Order of two Bloch levels at Γ in a rectangular lattice with plane group p2gg

A particle in the infinite continuum has H = −∇² + V, with

V = 1.5 C₁ + 0.8 C₂ + 0.5 C₃
C₁ = cos x cos y
C₂ = sin 2x sin y
C₃ = cos 2y

The coordinates are the phases bᵢ·r of the cell's reciprocal basis, so ∇² = ∂x² + 2∂y², with energies in units of ħ²b₁²/2m. Reciprocal vectors G = (h, j) have integer entries, and |G|² = h² + 2j².

At Bloch vector k = (0, 0), sector A is even under (x, y) → (−x + π, y + π), and odd under (−x, −y). Sector B is odd under (−x + π, y + π) and (x + π, −y + π). Bound their lowest levels, E_A and E_B, and Δ = E_B − E_A.

Bounds and percentage ranges are rounded outwards (lower limits down, upper ones up). Percentages, and bounds on Δ for this V, come from the printed numbers.

Term by term V ≥ −(1.5×1 + 0.8×1 + 0.5×1) = −2.8, and subdividing the cell proves V ≥ v = −1.53.

Sector A has symmetrized waves of kinetic energy 1, 3, 6, …, of which ten are needed.

function | kinetic energy t | mean square
f₁ = sin x | 1 | 1/2
f₂ = cos x sin y | 3 | 1/4
f₃ = sin 2x cos y | 6 | 1/4
f₄ = sin 2y | 8 | 1/2
f₅ = sin 3x | 9 | 1/2
f₆ = sin x cos 2y | 9 | 1/4
f₇ = cos 3x sin y | 11 | 1/4
f₈ = sin 3x cos 2y | 17 | 1/4
f₉ = sin 2x cos 3y | 22 | 1/4
f₁₀ = cos 4x sin 2y | 24 | 1/4

C₁f₁ = (1/2) f₃
C₂f₁ = (1/2) f₂ − (1/2) f₇
C₃f₁ = f₆
Vf₁ = 0.4 f₂ + 0.75 f₃ + 0.5 f₆ − 0.4 f₇
C₁f₃ = (1/4) f₁ + (1/4) f₅ + (1/4) f₆ + (1/4) f₈
C₂f₃ = (1/4) f₄ − (1/4) f₁₀
C₃f₃ = (1/2) f₃ + (1/2) f₉
Vf₃ = 0.375 f₁ + 0.25 f₃ + 0.2 f₄ + 0.375 f₅ + 0.375 f₆ + 0.375 f₈ + 0.25 f₉ − 0.2 f₁₀

So f₁ has energy θ = 1, and squared couplings (after normalization) w₂ = 0.4²/2 = 0.08, w₃ = 0.75²/2 = 0.28125, w₆ = 0.5²/2 = 0.125 and w₇ = 0.4²/2 = 0.08. Orthogonal to f₁ and f₃, H ≥ t + v ≥ 3 − 1.53 = 1.47. So E = 0.803 is a lower bound if the Schur complement of H − E on f₁ and f₃ is nonnegative. Each other function lowers that by at most the product of its couplings over t + v − E, which leaves 1/2 × [[a, b], [b, c]], with
a = 0.197 − 0.08/0.667 − 0.125/6.667 − 0.08/8.667 ≥ 0.049
c = 2.7235 − 0.04/5.667 − 0.2109375/6.667 − 0.0703125/14.667 − 0.03125/19.667 − 0.02/21.667 ≥ 2.6774
|b| = |0.375 − 0.09375/6.667| ≤ 0.361
As a > 0 and ac ≥ b², E_A ≥ 0.803. From above, f₁ + u f₃ has energy (1 + 0.75 u + 3.125 u²)/(1 + 0.5 u²), and u = −0.14 gives E_A ≤ 0.947.

Sector B starts at t = 1, 2, 3, …, of which eight are needed.

function | t | mean square
g₁ = cos x | 1 | 1/2
g₂ = cos y | 2 | 1/2
g₃ = sin x sin y | 3 | 1/4
g₄ = cos 2x cos y | 6 | 1/4
g₅ = cos x cos 2y | 9 | 1/4
g₆ = sin 3x sin y | 11 | 1/4
g₇ = sin 2x sin 2y | 12 | 1/4
g₈ = cos 3y | 18 | 1/2

C₁g₁ = (1/2) g₂ + (1/2) g₄
C₂g₁ = (1/2) g₃ + (1/2) g₆
C₃g₁ = g₅
Vg₁ = 0.75 g₂ + 0.4 g₃ + 0.75 g₄ + 0.5 g₅ + 0.4 g₆
C₁g₂ = (1/2) g₁ + (1/2) g₅
C₂g₂ = (1/2) g₇
C₃g₂ = (1/2) g₂ + (1/2) g₈
Vg₂ = 0.75 g₁ + 0.25 g₂ + 0.75 g₅ + 0.4 g₇ + 0.25 g₈

Here θ = 1, and w₂ = 0.75² = 0.5625, w₃ = 0.4²/2 = 0.08, w₄ = 0.75²/2 = 0.28125, w₅ = 0.5²/2 = 0.125 and w₆ = 0.4²/2 = 0.08. Keeping g₁ and g₂, with E = 0.5 below 3 − 1.53:
a = 0.5 − 0.08/0.97 − 0.28125/3.97 − 0.125/6.97 − 0.08/8.97 ≥ 0.319
c = 1.75 − 0.28125/6.97 − 0.08/9.97 − 0.0625/15.97 ≥ 1.697
|b| = |0.75 − 0.1875/6.97| ≤ 0.724
As a > 0 and ac ≥ b², E_B ≥ 0.5. From above, g₁ + u g₂ has energy (1 + 1.5 u + 2.25 u²)/(1 + u²), and u = −0.47 gives E_B ≤ 0.65.

So far −0.447 ≤ Δ ≤ −0.153, which already puts B lower. Now let P project on a sector's n functions of least kinetic energy, listed above or not. Ritz's upper bound ignores the rest. Schur's lower bound keeps the couplings to them, but lowers V to −1.53 among them. Aronszajn's lowers W = V + 1.53 ≥ 0 to WP(PWP)⁻¹PW, and also bounds the second level, which Temple's inequality needs.

sector | n | Ritz (upper) | Schur | Aronszajn | Temple | (upper − best lower)/splitting | time
A | 1 | 1.00 | 0.77 | 0.80 | 0.07 | 64% | 3 ms
A | 3 | 0.905 | 0.873 | 0.874 | 0.780 | 9.9% | 3 ms
A | 7 | 0.87851 | 0.87799 | 0.87800 | 0.87444 | 0.16% | 2 ms
A | 16 | 0.8780536 | 0.8780474 | 0.8780475 | 0.8779513 | 0.0020% | 3 ms
B | 1 | 1.00 | −0.11 | 0.15 | −3.39 | 273% | 2 ms
B | 3 | 0.618 | 0.545 | 0.551 | 0.426 | 21% | 2 ms
B | 7 | 0.5697 | 0.5657 | 0.5658 | 0.5460 | 1.3% | 2 ms
B | 17 | 0.5661553 | 0.5661525 | 0.5661525 | 0.5661074 | 0.00090% | 3 ms

Hence −0.3119011 ≤ Δ ≤ −0.3118922, and B is lower. Among all the levels at this k (uncertified), E_A is band 3 and E_B is band 2.

First-order perturbation theory gives Δ = 0, missing the splitting. Second order gives 1 − 0.08/2 − 0.28125/5 − 0.125/8 − 0.08/10 ≈ 0.880125 for A, which is provably too high, by 0.66% to 0.67% of |Δ|. For B it gives 1 − 0.5625/1 − 0.08/2 − 0.28125/5 − 0.125/8 − 0.08/10 ≈ 0.317625, which is provably too low, by about 80% of |Δ|.

With λV in place of V, the two unrounded second-order sums predict Δ ≈ −0.5625 λ².

λ | predicted | certified Δ
−1 | −0.563 | [−0.456, −0.455]
0.25 | −0.0352 | [−0.0315, −0.0314]
0.5 | −0.141 | [−0.108, −0.107]
1 | −0.563 | [−0.312, −0.311]
2 | −2.25 | [−0.697, −0.696]
4 | −9.00 | [−1.10, −1.09]